Where are the electrons of Cf¹⁵⁺?

The californium ion Cf¹⁵⁺ has 83 electrons and a fixed nucleus, with H = Σᵢ(−½∇ᵢ² − 98/rᵢ) + W (continuum, nonrelativistic, atomic units), where W sums 1/rᵢⱼ over 3403 pairs. Let n count the electrons within R of the nucleus. Bound ⟨n⟩ in an exact ground state, of energy E, for R = 0.02, 0.069, 0.18, 0.49 and 1.2 bohr.

Bounds are rounded outwards (lower ones down, upper ones up). The gap and percentages come from the printed numbers.

The Hartree–Fock determinant [Xe] 4f¹⁴ 5d¹⁰ 5f⁵ ⁶H° gives E ≤ −29754. So for any number t, a lower bound L on H + tn gives, in the ground state, t⟨n⟩ ≥ L − E ≥ L + 29754. Smearing the 83 electrons to Gaussians of width s lowers their repulsion, and their difference from a screening charge (charges q shaped like exp(−r²/a²)) has a positive Coulomb energy. Dropping that square gives Onsager's inequality W ≥ Σᵢu(rᵢ) − D, with u(r) = maxₛ[Σq erf(r/√(a² + s²))/r − 1/(√(2π)s)] and D = ΣΣqq′/√(π(a² + a′²)). That leaves independent electrons, whose lowest levels we add up. At t = 0, (q, a) = (3.3, 0.02), (13.2, 0.072), (33.5, 0.21), (32.8, 0.58) gives D ≤ 10607.70 (the unrounded sum of self-energies near 217, 965, 2132, 740 and cross terms near 658, 591, 210, 2248, 836, 2010). At a few radii, with one term for each Gaussian and the smeared electron's self-energy last, adding the terms as rounded:

r | best s | u(r) | screened charge 98 − ru
0.01 | 0.011 | 153 + 203 + 180 + 64 − 36 = 564 | 92.4
0.03 | 0.016 | 99 + 191 + 178 + 64 − 25 = 507 | 82.8
0.1 | 0.035 | 33.0 + 121.8 + 165.3 + 63.1 − 11.4 = 371.8 | 60.8
0.3 | 0.083 | 11.0 + 44.0 + 104.9 + 58.1 − 4.8 = 213.2 | 34.0
1 | 0.31 | 3.30 + 13.20 + 33.49 + 31.77 − 1.29 = 80.47 | 17.5

Lower bounds on the filled levels of −½∇² − 98/r + u are 1s² −4253.71, 2s² −762.06, 2p⁶ −741.41, 3s² −206.01, 3p⁶ −195.26, 3d¹⁰ −174.61, 4s² −62.60, 4p⁶ −57.41, 4d¹⁰ −47.53, 4f¹⁴ −33.67, 5s² −21.96, 5p⁶ −19.78, 5d¹⁰ −15.81, 5f⁵ −10.85, so E ≥ −19600.97 − 10607.70 ≥ −30209. That gap, 455 or 1.5% of the upper bound's size, gets divided by t, so t can't be small, while a large t distorts the atom.

The term tn is a barrier of radius R for t > 0, which bounds the count from below, and a well for t < 0, which bounds it from above. The screening is refitted each time. The table has the best t tried from a round series, and, if that gives information, a smaller and a larger one.

R | t | L | count
0.02 | 1000 | −28341 | ≥ 1.4
0.02 | 2000 | −26668 | ≥ 1.5
0.02 | 5000 | −23119 | ≥ 1.3
0.02 | −1000 | −32283 | ≤ 2.6
0.02 | −2000 | −34595 | ≤ 2.5
0.02 | −5000 | −43752 | ≤ 2.8
0.069 | 200 | −28289 | ≥ 7.3
0.069 | 500 | −25778 | ≥ 7.9
0.069 | 1000 | −22855 | ≥ 6.8
0.069 | −150 | −31786 | ≤ 13.6
0.069 | −300 | −33496 | ≤ 12.5
0.069 | −700 | −38832 | ≤ 13.0
0.18 | 70 | −28301 | ≥ 20.7
0.18 | 150 | −26338 | ≥ 22.7
0.18 | 300 | −23606 | ≥ 20.4
0.18 | −70 | −32316 | ≤ 36.6
0.18 | −150 | −35047 | ≤ 35.3
0.18 | −300 | −41063 | ≤ 37.7
0.49 | 20 | −29026 | ≥ 36.4
0.49 | 50 | −27426 | ≥ 46.5
0.49 | 100 | −25397 | ≥ 43.5
0.49 | −20 | −31447 | ≤ 84.7 (no information)
0.49 | −50 | −33462 | ≤ 74.2
0.49 | −100 | −37318 | ≤ 75.7
1.2 | 20 | −28701 | ≥ 52.6
1.2 | 50 | −26855 | ≥ 57.9
1.2 | 100 | −24381 | ≥ 53.7
1.2 | −700 | −88291 | ≤ 83.7 (no information)

For the barrier of height 500 and radius 0.069, (q, a) = (2.8, 0.02), (12.5, 0.085), (34.5, 0.22), (32.8, 0.6) gives D ≤ 9706.48 and, per electron, the lower bounds 1s² −3817.65, 2s² −545.92, 2p⁶ −461.70, 3s² −166.73, 3d¹⁰ −160.35, 3p⁶ −150.38, 4s² −53.60, 4p⁶ −48.03, 4d¹⁰ −44.10, 4f¹⁴ −38.64, 5s² −19.76, 5p⁶ −17.62, 5d¹⁰ −15.20, 5f⁵ −12.07, so H + tn ≥ −16071.51 − 9706.48 ≥ −25778. Hence ⟨n⟩ ≥ (−25778 + 29754)/500 ≥ 7.9.

For the well of depth 300 and radius 0.069, (q, a) = (3, 0.019), (14.8, 0.064), (33.2, 0.21), (31.4, 0.57) gives D ≤ 11184.39 and, per electron, the lower bounds 1s² −4515.59, 2p⁶ −956.80, 2s² −940.61, 3s² −222.58, 3p⁶ −210.12, 3d¹⁰ −206.14, 4s² −66.06, 4p⁶ −60.54, 4d¹⁰ −55.02, 4f¹⁴ −31.53, 5s² −23.11, 5p⁶ −20.82, 5d¹⁰ −17.85, 6s² −10.91, 5f³ −10.74, so H + tn ≥ −22311.14 − 11184.39 ≥ −33496. Hence ⟨n⟩ ≤ (−33496 + 29754)/(−300) ≤ 12.5.

Taking the best rows, and that the count lies between 0 and 83:

R | subshells with ⟨r⟩ < R | determinant's count | certified count | enclosed charge 98 − ⟨n⟩
0.02 | 1s | 2.0 | 1.5 to 2.5 | 95.5 to 96.5
0.069 | 1s 2s 2p | 10.0 | 7.9 to 12.5 | 85.5 to 90.1
0.18 | 1s 2s 2p 3s 3p 3d | 28.1 | 22.7 to 35.3 | 62.7 to 75.3
0.49 | 1s 2s 2p 3s 3p 3d 4s 4p 4d 4f | 59.9 | 46.5 to 74.2 | 23.8 to 51.5
1.2 | 1s 2s 2p 3s 3p 3d 4s 4p 4d 4f 5s 5p 5d 5f | 81.7 | 57.9 to 83.0 | 15.0 to 40.1

The intervals span 50%, 46%, 45%, 46% and 31% of the determinant's counts. On average at most 25.1 electrons lie beyond 1.2 bohr.